Temple and Schur bounds for Ni₄Fe as a ring of 5 with second-neighbour bonds

Sites 1, 2, 4, 5 are Ni²⁺ (s = 1); site 3 is Fe³⁺ (s = 5/2). H = Σ J Sᵢ·Sⱼ over 10 bonds (model values, cm⁻¹):
J = 50 on 2–3
J = 40 on 1–3, 3–4, 3–5
J = 20 on 1–2, 1–5
J = 18 on 4–5
J = 8 on 1–4, 2–4, 2–5
Bound E(S), the lowest energy of total spin S, and find the ground state's spin.

Bounds are rounded outwards (lower ones down, upper ones up), and the squared elements w and the terms of Schur's sum are rounded up. Errors and differences come from the printed numbers.

With S(…) summing spins, H is H₀ = 8 S₂·S₅ + 20 S₁·S(2,5) + 8 S(1,2,5)·S₄ + 40 S(1,2,4,5)·S₃ plus V = 10 S₂·S₃ + 10 S₄·S₅. If S(2,5), S(1,2,5) and S(1,2,4,5) have spins a, b and c, H₀ has Kambe's levels ε = −6 a(a+1) + 6 b(b+1) − 16 c(c+1) + 20 S(S+1) − 219. Piece by piece,
  10 S₂·S₃ ≥ −10×1×(5/2 + 1) = −35
  10 S₄·S₅ ≥ −10×1×(1 + 1) = −20
So V ≥ −35 − 20 = −55.

By Weyl, a sector's nth level is at least its nth ε − 55; ρ is this bound for n = 2. Its first Kambe state has ⟨H⟩ = η ≥ E, where each bond of V adds J × projection factors × the dot product of the groups it joins. V's squared elements w to other states follow from 6j symbols, and only nonzero ones are listed. Temple gives E ≥ η − Σw/(ρ − η) if η < ρ. The Schur complement gives E ≥ L if L < ρ and Σ w/(ε − 55 − L) ≤ η − L.

S = 3/2, 16 multiplets: (a, b, c) = (2, 3, 4) at ε = −428, (2, 2, 3) at −336, (1, 2, 3) at −312, (2, 3, 3) at −300, …
  η = −428 + 10×(1/4)×(−25/2) + 10×(1/3)×3 = −449.25, and ρ = −391.
  To (2, 2, 3) at −336: w = 10²×45/224 < 20.09
  To (1, 2, 3) at −312: w = 10²×135/224 < 60.268
  To (2, 3, 3) at −300: w = 10²×45/448 < 10.045
  Temple: E ≥ −449.25 − 90.403/58.25 ≥ −450.802.
  Schur: L = −450.416 works, as 20.09/59.416 + 60.268/83.416 + 10.045/95.416 ≤ 0.33813 + 0.7225 + 0.10528 = 1.16591 ≤ 1.166.

S = 1/2, 9 multiplets: (a, b, c) = (2, 2, 3) at ε = −396, (1, 2, 3) at −372, (2, 3, 3) at −360, (2, 1, 2) at −324, …
  η = −396 + 10×(5/18)×(−10) + 10×(5/12)×2 = −3739/9, between −415.4445 and −415.4444, and ρ = −427.
  To (1, 2, 3) at −372: w = (10×10 + 3×10)²×1/108 < 156.5
  To (2, 3, 3) at −360: w = (5×10 − 6×10)²×1/162 < 0.6173
  To (2, 1, 2) at −324: w = 10²×21/160 = 13.125
  To (1, 1, 2) at −300: w = 10²×7/32 = 21.875
  To (2, 2, 2) at −300: w = 10²×175/2592 < 6.752
  To (1, 2, 2) at −276: w = 10²×7/864 < 0.8102
  To (2, 3, 2) at −264: w = 10²×1/3240 < 0.03087
  Temple fails, as η ≥ ρ.
  Schur: L = −435.188 works, as 156.5/8.188 + 0.6173/20.188 + 13.125/56.188 + 21.875/80.188 + 6.752/80.188 + 0.8102/104.188 + 0.03087/116.188 ≤ 19.1134 + 0.0306 + 0.2336 + 0.2728 + 0.0843 + 0.0078 + 0.0003 = 19.7428 ≤ 19.7435.

Diagonalization certifies −449.92078 ≤ E(3/2) ≤ −449.92077. Errors from that upper end, relative to η − E ≈ −449.25 + 449.92077 = 0.67077, with Schur and Ritz keeping the lowest Kambe states exactly:
  Weyl: ≥ −483 (4932%)
  Temple: ≥ −450.802 (131%)
  1 state: ≥ −450.416 (74%), ≤ −449.25 (100%)
  2 states: ≥ −450.207 (43%), ≤ −449.454 (70%)
  3 states: ≥ −449.936 (2.3%), ≤ −449.867 (8.0%)
  5 states: ≥ −449.9228 (0.30%), ≤ −449.9168 (0.59%)
  9 states: ≥ −449.92078 (<0.01%), ≤ −449.92076 (<0.01%)
Second-order perturbation theory, −449.25 − 20.09/92 − 60.268/116 − 10.045/128 ≈ −450.066, is too low by 22% of η − E.

For other spins Weyl gives E(5/2) ≥ −383 from (2, 3, 4), E(7/2) ≥ −243 from (2, 3, 4), E(9/2) ≥ −63 from (2, 3, 4), and no less for the rest. So S = 3/2 is lowest, by between −435.188 + 449.92077 = 14.73277 and −415.4444 + 449.92078 = 34.47638 cm⁻¹.